A two-dimensional donor with mass ratio 0.1: a lower bound from the local energy, built term by term

An electron moves in the xz plane at distance r from a charge 1 fixed at the origin, and at distance ρ from the z axis. Its mass is 0.1 along z and 1 across, so throughout, the z terms of ∇² and of products of gradients are divided by 0.1. E is the ground-state energy. In the crystal's effective atomic units
  H = −∇²/2 + V, with V = −1/r.
A large variational calculation gives E ≈ −0.55649 (computed), and the continuum starts at 0. The task is to prove a lower bound without a basis set.

The configurations are 0 ≤ ρ ≤ r. The lowest state is unique and has no nodes, so it is a function of r and ρ². With Δ = ∇², off the axis,
  |∇r|² = 10 − 9ρ²/r², |∇ρ|² = 1, ∇r·∇ρ = ρ/r, Δr = 1/r + 9ρ²/r³, Δρ = 0.

The local energy of φ = exp(−S) is
  W = Hφ/φ = V + ΔS/2 − |∇S|²/2.
For any state ψ of this form, integration by parts gives ⟨ψ|H − W|ψ⟩ = ∫|∇ψ − ψ∇φ/φ|²/2 ≥ 0, so E ≥ inf W (Barta's inequality). Here S must be finite inside the region. It may have cusps, but no kink across a line, which would add a delta function to W. W is concave in the coefficients of S, so optimizing them is a convex problem with one constraint for each configuration, and only a few constraints are active. Adding a multiple of f to S changes W at the rate Δf/2 − ∇S·∇f. It can raise the best bound by at most its coefficient times the sum of these rates, weighted by the active constraints' Lagrange multipliers. Limits are for ε → 0⁺. Where W diverges, the constraint is that its leading coefficient is not negative, and the rates are those of that coefficient. The rates use the printed coefficients. Multipliers and optimized values are only computed. The multipliers add up to 1, apart from those where W diverges, and negligible ones are left out. “Proved” means that W ≥ the bound, with its denominators cleared, was verified rigorously for all configurations by Bernstein subdivision. Proved bounds are rounded down, and the gaps and their percentages come from the bounds and E as printed.

Start with S = αr, for which
  W = (α − 2)/(2r) + 9αρ²/(2r³) − 5α² + 9α²ρ²/(2r²).
With α = 2, E ≥ −20 is proved, which leaves a gap of 19 to the computed E.
At the optimum, the active constraints are:
  (1) r = 2, ρ = 0 (along the axis): W = −5α² + α/4 − 1/2, multiplier 1
  (2) r = ε, ρ = 0 (at the origin, along the axis): εW → α/2 − 1, multiplier 40
Constraint (1) lies on ρ = 0, where
  W = (α − 2)/(2r) − 5α².

Each new term comes from a scan of simple ones, with constants sized from the variational wave function. Every candidate in turn is added, with all the coefficients roughly optimized, and one is picked by how much of the gap it closes, with a penalty for a long Δf. The other candidates shown are sampled afterwards, favouring those that gain, but leaving out any that beat it or nearly tie. Pairs of the candidates shown are tried too, though some may be skipped. A pair is kept only if it looks clearly better than those tried that include the term picked and have no tiny coefficient. The search also tries dropping a term that it added earlier, or changing any constant in it. These tries are reported only when they are adopted.

Round 1. About 55 candidates are tried for a term βf, including these:
  f = ρ²/(2 + r²), Δf = 2/(2 + r²) − 30ρ²/(2 + r²)² + 80r²ρ²/(2 + r²)³ − 72ρ⁴/(2 + r²)³.
  f = ρ², Δf = 2. It makes ε²W → −2β² at r = 1/ε, ρ = 1/ε, so β = 0.
  f = ρ²/(r(5 + r)), Δf = 2/(r(5 + r)) + 15ρ²/(r³(5 + r)) − 27ρ⁴/(r⁵(5 + r)) + 15ρ²/(r²(5 + r)²) − 27ρ⁴/(r⁴(5 + r)²) + 20ρ²/(r(5 + r)³) − 18ρ⁴/(r³(5 + r)³).
With all the coefficients optimized again:
  f | rates at (1), (2) | weighted sum | best β | bound
  ρ²/(2 + r²) | 0.17, 0 | 0.17 | no gain (meaning under about 1% of what is left to gain)
  ρ²/(r(5 + r)) | 0.071, 0.2 | 8.1 | 3.0 | −3.3
Keep ρ²/(r(5 + r)), so that S = αr + βρ²/(r(5 + r)).
With β = 3 and α = 0.8, E ≥ −3.4 is proved, which leaves a gap of 2.8.
At the optimum, the active constraints are:
  (1) r = 0.18, ρ = 0 (along the axis): W = −5α² + 25α/9 + 2500β/2331 − 50/9, multiplier 1
  (2) r = ε, ρ = ε (at the origin, perpendicular to the axis): εW → 5α − β − 1, multiplier 1.1

Round 2. About 55 candidates are tried for a term γf, including these:
  f = ρ⁴/(r³(5 + r)), Δf = 12ρ²/(r³(5 + r)) + 93ρ⁴/(r⁵(5 + r)) − 135ρ⁶/(r⁷(5 + r)) + 51ρ⁴/(r⁴(5 + r)²) − 63ρ⁶/(r⁶(5 + r)²) + 20ρ⁴/(r³(5 + r)³) − 18ρ⁶/(r⁵(5 + r)³).
  f = ρ²/(20 + r²), Δf = 2/(20 + r²) − 30ρ²/(20 + r²)² + 80r²ρ²/(20 + r²)³ − 72ρ⁴/(20 + r²)³.
  f = ρ⁶/r⁵, Δf = 30ρ⁴/r⁵ + 235ρ⁶/r⁷ − 315ρ⁸/r⁹.
  f = ρ². It makes ε²W → −2γ² at r = 1/ε, ρ = 1/ε, so γ = 0.
  f = ρ²/(r(2 + r)), Δf = 2/(r(2 + r)) + 15ρ²/(r³(2 + r)) − 27ρ⁴/(r⁵(2 + r)) + 15ρ²/(r²(2 + r)²) − 27ρ⁴/(r⁴(2 + r)²) + 20ρ²/(r(2 + r)³) − 18ρ⁴/(r³(2 + r)³).
  f = ρ²/(5 + r²), Δf = 2/(5 + r²) − 30ρ²/(5 + r²)² + 80r²ρ²/(5 + r²)³ − 72ρ⁴/(5 + r²)³.
With all the coefficients optimized again:
  f | rates at (1), (2) | weighted sum | best γ | bound
  ρ⁴/(r³(5 + r)) | 0, −3 | −3.3 | −0.81 | −1.57
  ρ²/(20 + r²) | 0.050, 0 | 0.05 | 8.1 | −3.21
  ρ⁶/r⁵ | 0, −25 | −28 | −0.071 | −2.07
  ρ²/(r(2 + r)) | 2.55, −2.5 | −0.2 | −6.1 | −3.21
  ρ²/(5 + r²) | 0.20, 0 | 0.2 | 2.9 | −3.22
Keep ρ⁴/(r³(5 + r)), so that S = αr + βρ²/(r(5 + r)) + γρ⁴/(r³(5 + r)).
With γ = −0.8, β = 3.7 and α = 0.55, E ≥ −1.63 is proved, which leaves a gap of 1.1.
At the optimum, the active constraints are:
  (1) r = 0.51, ρ = 0 (along the axis): W = −5α² + 50α/51 + 10000β/28101 − 100/51, multiplier 1
  (2) r = 1.118ε, ρ = ε (at the origin, at 63° to the axis): the coefficient of 1/ε in W, multiplier 1.2

Round 3. About 55 candidates are tried for a term δf, including these:
  f = ρ²/(20 + r²).
  f = ρ⁴/(5 + r)⁴, Δf = 12ρ²/(5 + r)⁴ − 36ρ⁴/(r(5 + r)⁵) − 36ρ⁶/(r³(5 + r)⁵) − 180ρ⁶/(r²(5 + r)⁶) + 200ρ⁴/(5 + r)⁶.
  f = ρ²/(r(2 + r)).
  f = ρ⁴/(5 + r²), Δf = 12ρ²/(5 + r²) − 38ρ⁴/(5 + r²)² + 80r²ρ⁴/(5 + r²)³ − 72ρ⁶/(5 + r²)³. It makes ε²W → −2δ² at r = 1/ε, ρ = 1/ε, so δ = 0.
  f = ρ⁶/r⁵.
With all the coefficients optimized again:
  f | rates at (1), (2) | weighted sum | best δ | bound
  ρ²/(20 + r²) | 0.049, 0 | 0.049 | 4.5 | −1.46
  ρ⁴/(5 + r)⁴ | 0, 0 | 0 | no gain
  ρ²/(r(2 + r)) | 0.78, −0.73 | −0.096 | −3.3 | −1.46
  ρ⁶/r⁵ | 0, 4.7 | 5.6 | 0.11 | −1.14
Keep ρ⁶/r⁵, so that S = αr + βρ²/(r(5 + r)) + γρ⁴/(r³(5 + r)) + δρ⁶/r⁵.
With δ = 0.1, γ = −1.73, β = 3.95 and α = 0.46, E ≥ −1.17 is proved, which leaves a gap of 0.61.

So far, S = 0.46r + 3.95ρ²/(r(5 + r)) − 1.73ρ⁴/(r³(5 + r)) + 0.1ρ⁶/r⁵
gives E ≥ −1.17. The gap is 3.2% of the first one, and 110% of the binding energy. Optimized, all the terms give −1.14, and leaving out one that was added earlier would give:
  without ρ²/(r(5 + r)): −20.0
  without ρ⁴/(r³(5 + r)): −2.07

The search went further. Those steps are left out, as each gained little or was not proved, but they did lead to a better bound. The best one proved is E ≥ −1.08, which leaves a gap of 0.52, and comes from
  S = 0.452r + 3.88ρ²/(r(5 + r)) − 1.71ρ⁴/(r³(5 + r)) + 0.1ρ⁶/r⁵ + 0.2 ln(2 + ρ²).